Grand potential of free fermions on a two-dimensional net with coordination 3, 5 and 6 at T = 1/2

The infinite net has sites A, B and C in each cell (r₁,r₂). The bonds are A–A(0,1), A–B, A–B(−1,0), A–B(0,−1), B–C, B–C(−1,0), B–C(0,−1) and their translates, where a bare letter means cell 0. Spinless fermions hop with the one-particle matrix h, whose elements are −1 on every bond, at zero chemical potential. With Boltzmann's constant 1, bound W = −T ln 2 − Ω, where Ω is the grand potential per site.

Bounds are rounded outwards (lower ones down, upper ones up), and the gaps between them come from the printed numbers.

Over h's eigenvalues ε, Ω = ⟨ε⟩/2 − T⟨ln 2cosh(ε/2T)⟩. So W is the mean of g(x) = (1/2) ln cosh(√x) over the spectrum of x = h². As a sum of T ln(1 + x/ν²) over Matsubara frequencies ν, g has derivatives of alternating sign. The absolute entries of h map the site weights (3, 3, 2) to (15, 15, 9), at most 5 times as much, so x ≤ 25.

Summing the squares in a row of hᵏ gives the diagonal of h²ᵏ.
At A, h²: 5×1² = 5; h⁴: 5² + 3×2² + 17×1² = 54; h⁶: 3×12² + 2×9² + 4×4² + 2×3² + 21×2² + 10×1² = 770; h⁸: 54² + 3×28² + 2×25² + 4×22² + 2×21² + 4×18² + 2×17² + 16² + 2×15² + 12² + 2×8² + 4×7² + 9×6² + 6×4² + 12×3² + 10×2² + 10×1² = 12962.
At B, h²: 6×1² = 6; h⁴: 6² + 6×2² + 6×1² = 66; h⁶: 3×12² + 3×10² + 6×4² + 4×3² + 11×2² + 14×1² = 922; h⁸: 66² + 2×35² + 4×34² + 2×21² + 4×18² + 12² + 4×9² + 2×8² + 2×7² + 7×6² + 4×5² + 7×4² + 6×3² + 5×2² + 18×1² = 14858.
At C, h²: 3×1² = 3; h⁴: 3² + 3×2² + 9×1² = 30; h⁶: 3×10² + 3×4² + 13×2² + 4×1² = 404; h⁸: 30² + 3×28² + 2×17² + 7×16² + 2×8² + 6×6² + 4×5² + 9×4² + 17×2² + 12×1² = 6290.

For k = 0, 1, …, the moments mₖ = ⟨xᵏ⟩ begin 1, 14/3, 50, 2096/3, 11370, 613294/3, 3929852, 79074716. The means of (25 − x)xᵏ begin 61/3, 200/3, 1654/3, 18290/3, 239456/3, 3542794/3.

A Gauss, Radau or Lobatto rule replaces the spectrum by a few weighted nodes with the same moments up to order K, fixing none, one or both ends of x's range as nodes. The others are the roots of a polynomial that is orthogonal under the weight which vanishes at those ends. The rule integrates a Hermite interpolant of g, whose remainder has one sign, so rules with a node at 0 give lower bounds and the others upper bounds.
K = 1: Lobatto gives (61/75) g(0) + (14/75) g(25), so W ≥ 0.401.
   Gauss gives g(14/3), so W ≤ 0.741.
K = 2: Radau gives (127/225) g(0) + (98/225) g(75/7), so W ≥ 0.562.
   Radau gives 0.9361 g(200/61) + (254/3975) g(25) ≈ 0.53543 + 0.13760, so W ≤ 0.674.
K = 3: Lobatto gives 0.4909 g(0) + 0.4818 g(827/100) + 0.02727 g(25) ≈ 0 + 0.5266 + 0.0587, so W ≥ 0.585.
   Gauss, from the roots of 127x² − 2094x + 3422, gives 0.7793 g(1.839) + 0.2207 g(14.65) ≈ 0.2834 + 0.3459, so W ≤ 0.630.
K = 4: Radau, from the roots of 1711x² − 40785x + 180821, gives 0.42053 g(0) + 0.47543 g(5.888) + 0.10404 g(17.95) ≈ 0 + 0.414 + 0.184, so W ≥ 0.598.
   Radau, from the roots of 199x² − 2565x + 3014, gives 0.6936 g(1.308) + 0.2907 g(11.58) + 0.01571 g(25) ≈ 0.190 + 0.394 + 0.034, so W ≤ 0.618.
K = 5: Lobatto, from the roots of 13563x² − 259405x + 904943, gives 0.3795 g(0) + 0.448317 g(4.59015) + 0.162167 g(14.5358) + 0.010064 g(25) ≈ 0 + 0.32794 + 0.25297 + 0.02167, so W ≥ 0.6025.
   Gauss, from the roots of 13419x³ − 401015x² + 2756109x − 2186500, gives 0.6112 g(0.9102) + 0.3314 g(8.932) + 0.05740 g(20.04) ≈ 0.1220 + 0.3808 + 0.1086, so W ≤ 0.6114.

Gaps are relative to the last row's midpoint, W ≈ 0.608, and some odd K are skipped.
K | W ≥ | W ≤ | gap/W
6 | 0.6053 | 0.6095 | 0.69%
7 | 0.6063 | 0.6083 | 0.33%
8 | 0.60703 | 0.60793 | 0.15%
10 | 0.60740 | 0.60763 | 0.038%
12 | 0.607492 | 0.607544 | 0.0086%
14 | 0.607511 | 0.607525 | 0.0023%
16 | 0.6075165 | 0.6075198 | 0.00054%
18 | 0.60751761 | 0.60751844 | 0.00014%
19 | 0.60751777 | 0.60751820 | 7.1×10⁻⁵%
These rules and 20 exact moments took 0.2 s. The high-temperature series begins 7/6 − 25/12 + 1048/135 − 6443/168 ≈ −31.50, with growing terms. Over a range of T, K = 8 gives:
T | W ≥ | W ≤
2 | 0.264965 | 0.264966
1 | 0.438003 | 0.438011
1/2 | 0.60703 | 0.60793
1/4 | 0.7235 | 0.7335
1/8 | 0.786 | 0.814

Now reverse the hopping's sign on the bonds A–A(0,1) and B–C and their translates.
At A, h²: 5×1² = 5; h⁴: 5² + 2² + 17×1² = 46; h⁶: 2×10² + 2×9² + 8² + 4² + 16×2² + 12×1² = 518.
At B, h²: 6×1² = 6; h⁴: 6² + 2×2² + 6×1² = 50; h⁶: 2×10² + 3×8² + 6² + 2×3² + 9×2² + 16×1² = 498.
At C, h²: 3×1² = 3; h⁴: 3² + 2² + 9×1² = 22; h⁶: 2×8² + 6² + 6×2² + 4×1² = 192.
The moments become 1, 14/3, 118/3, 1208/3, 14014/3, 178454/3, …, first differing at m₂. With the same K for both models, it takes K = 4 to prove that this lowers Ω, by W ≥ 0.637 against the old bound, W ≤ 0.618.